Delsarte–Yudin and Cohn–Woo three-point bounds for 16 axes on ℝP⁶ with the Riesz repulsion 1/r^(3/2)

N = 16 undirected axes in ℝ⁷ act as classical particles. Two at an angle θ have the distance r = sin θ. The energy E sums 1/r^(3/2) over all 120 pairs, and E₀ is its minimum.

Bounds are rounded outwards (lower ones down, upper ones up). The percentages that pairs and triples leave or close come from the printed bounds.

With t = cos²θ, a pair has f(t) = 1/(1 − t)^(3/4). The zonal polynomials of ℝP⁶ are P₁ = (7t − 1)/6, P₂ = (33t² − 18t + 1)/16, P₃ = (143t³ − 143t² + 33t − 1)/32, P₄ = (4199t⁴ − 6188t³ + 2730t² − 364t + 7)/384, … By the addition theorem, each structure factor S_k = 1 + (1/8) Σ_pairs P_k(t) is a sum of squares. For h = Σ c_k P_k,
E = 128 c₀ − 8 h(1) + Σ_pairs (f − h) + 8 Σ_(k≥1) c_k S_k,
so E₀ ≥ 128 c₀ − 8 h(1) if h ≤ f and c₁, c₂, … ≥ 0.

Where should h touch f? The uniform moments are ⟨t^j⟩ = 1/7, 1/21, … If S₁ to S_m vanished, a particle's 15 partners would have Σ t^j = 16⟨t^j⟩ − 1 = 9/7, −5/21, … up to j = m. Rule m, the Gauss or Radau quadrature for these sums, puts w partners at each root t of a polynomial. As f's derivatives are nonnegative, its Hermite interpolant there is an h ≤ f. Each has c_k ≥ 0, and proves E₀ ≥ 8 Σ w f. The last column is the rule's own 1 + Σ w P_(m+1)(t), which no real configuration can make negative. All entries are calculated from the unrounded t and w.
m | polynomial | t (w) | f(t) | lower bound | S_(m+1)
1 | 35t − 3 | 3/35 (15) | 1.070 | 128.342 | 0.72
At m = 2, the rule has a root outside (0, 1). Rule 1 has S₃ = 1.4, S₄ = 0.69, S₅ = 1.2, S₆ = 0.94, S₇ = 0.98, and nothing negative up to k = 12, so by duality those degrees add nothing.

The tangent at t = 0.09 is, to 5 decimals,
h = 1.07329 + 0.88458(t − 0.09)
= 0.99368 + 0.88458t
= 1.12005 + 0.75821 P₁.
Here f − h = (t − 0.09)² f⁽²⁾(ξ)/2 ≥ 0, h(1) = 1.8783 and E₀ ≥ 128.34.

Rule 1 needs equiangular axes with Σ_z (x·z)(z·y) = (16/7) x·y. Among the 14 triangles on a pair, positive minus negative products of cosines would number (2/7)/√t = 0.9759, so 7.488 would be positive, which isn't an integer. About one particle, each of its partners would see others at azimuthal cosines 0.226 (×7.488), −0.414 (×6.512), so (from the unrounded values) their structure factors on S⁵ would start 0, 0, 1, 0.63, 1.39, 1.45.

For three distinct particles x, y, z let u = x·y, v = x·z, p = y·z − uv and q = (1 − u²)(1 − v²). The zonal polynomials of the azimuths about x become Q₀ = 1, Q₁ = p, Q₂ = (6p² − q)/5, Q₃ = (8p³ − 3pq)/5, Q₄ = (80p⁴ − 48p²q + 3q²)/35, Q₅ = (24p⁵ − 20p³q + 3pq²)/7, … Averaged over triples, for i, j of the parity of k, M_k[i, j] = 14⟨u^i v^j Q_k⟩ + ⟨u^(i+j) (1 − u²)^k⟩ is positive semidefinite, by the same addition theorem, and the Gram determinant requires q ≥ p². A semidefinite program adds this up to total degree D, and interval arithmetic verifies its bound (D = 20 lost precision and is left out).
D | moments | nearest shells t (w) with w > 0.06, uncertified | lower bound | seconds
8 | 14 | 0.09 (15) | no gain | 0.3
12 | 33 | 0.09 (15) | no gain | 0.6
16 | 63 | 0.09 (15) | no gain | 1.6

The best of 1000 numerical descents has, numerically, 9 kinds of site, with t from 9×10⁻⁵ to 0.138. Its verified energy gives 128.342 ≤ E₀ ≤ 128.471. Random positions average 140.47, so the correlation energy (the amount that the upper bound saves) is 12.00. Pairs alone leave 1.1% of the correlation energy. Triples close 0% of that at D = 8, 0% at D = 12 and 0% at D = 16, leaving 1.1%.